An electron around a charged core in a spherical shell with a Robin wall: local-energy bounds

In effective atomic units, H = −½∇² + 1/r acts in the 3D continuum region 1 < r < 4, with ψ = 0 at r = 1 and ∂ψ/∂r = −ψ at r = 4. Bound E, the second level with ℓ = 0, from both sides. Levels are counted within that sector.

Bounds, including intermediate ones, are rounded outwards (lower ones down, upper ones up). Gaps and shortfalls come from the printed numbers.

Since 1/r ≥ 0.25, and the second level without it is at least 1.459, E ≥ 1.709.

Put r = 1 + 3x and write the radial function as f(x)/r. On 0 < x < 1,
  Hf = [−(1 + 3x)f″ + 18f]/(18 + 54x).
The boundary conditions are f(0) = 0 and f′(1) = −(9/4)f(1). Any such f with one simple node and a bounded local energy e = Hf/f is the second eigenfunction of H − e, with eigenvalue 0, so E lies between the extremes of e. The node is put at x = 7/11. For e to stay finite, f needs f″(0) = 0 and f″(7/11) = 0.

The simplest choice is f = 25039x − 150122x³ + 169928x⁴ − 49005x⁵ = x(7 − 11x)(3577 + 5621x − 12613x² + 4455x³). Then e = (32177 + 66351x − 82389x² + 13365x³)/(10731 + 49056x + 12750x² − 100152x³ + 40095x⁴), which is least near x = 0.62 and greatest at x = 0, so 1.59 ≤ E ≤ 3.00.

Degree 7 allows:
  f = x(7 − 11x)(49 + 77x − 16x² − 290x³ + 251x⁴ − 55x⁵) = 343x − 959x³ − 1854x⁴ + 4947x⁵ − 3146x⁶ + 605x⁷,
  f′ = 343 − 2877x² − 7416x³ + 24735x⁴ − 18876x⁵ + 4235x⁶,
  f″ = −5754x − 22248x² + 98940x³ − 94380x⁴ + 25410x⁵,
  (18 + 54x)·Hf = 11928x + 39510x² − 49458x³ − 235812x⁴ + 346776x⁵ − 132858x⁶ + 10890x⁷,
  e = (284 + 1387x + 1002x² − 4040x³ + 1908x⁴ − 165x⁵)/(147 + 672x + 645x² − 1014x³ − 1857x⁴ + 2094x⁵ − 495x⁶).
Expand both polynomials in x^j(1 − x)^(6 − j):
j | numerator | denominator | ratio
0 | 284 | 147 | 1.932
1 | 3091 | 1554 | 1.989
2 | 12197 | 6210 | 1.964
3 | 19518 | 11226 | 1.739
4 | 13930 | 7896 | 1.764
5 | 4178 | 2160 | 1.934
6 | 376 | 192 | 1.958
The denominators are positive, so f has no other zero and e is a weighted mean of the ratios. Rows 3 and 1, rounded outwards, prove 1.738 ≤ E ≤ 1.990. Subdivision sharpens that to 1.813 ≤ E ≤ 1.959, with e least near x = 0.60.

The next level in the sector is Δ ≈ 2.23 higher. Polynomials that share a numerical solution's node, near x = 0.6349, are fitted to flatten e about its energy. Checked exactly, they give:
degree | lower | upper | gap/Δ | seconds
7 | 1.841 | 1.927 | 0.039 | 0.01
9 | 1.8847 | 1.8903 | 0.0025 | 0.02
11 | 1.88740 | 1.88758 | 8.1e-5 | 0.02
13 | 1.887471 | 1.887505 | 1.5e-5 | 0.03
16 | 1.8874873 | 1.8874887 | 6.3e-7 | 0.04

At E ≈ 1.887 the eigenfunction's series begins x − 2.66x³ − 4.5x⁴ + 10.2x⁵, and f/343 begins x − 2.80x³ − 5.41x⁴ + 14.4x⁵. The printed f of degree 7 has ⟨r⟩ ≈ 2.602, against 2.616 for the eigenfunction (both uncertified). Its bounds are 0.065 Δ apart, while its mean energy is only 9.2e-5 Δ above E (from unrounded values). With the node held at 7/11, the fit of degree 16 gives only 1.877 ≤ E ≤ 1.903, a gap of 0.012 Δ. The comparison bound falls short of the best upper bound by 0.080 Δ (potential's minimum).

Local-energy bounds on the same level as the outer wall moves:
outer wall's r | lower | upper
3.1 | 3.3334 | 3.3335
3.7 | 2.2233 | 2.2234
4 | 1.8874 | 1.8875
4.9 | 1.2745 | 1.2746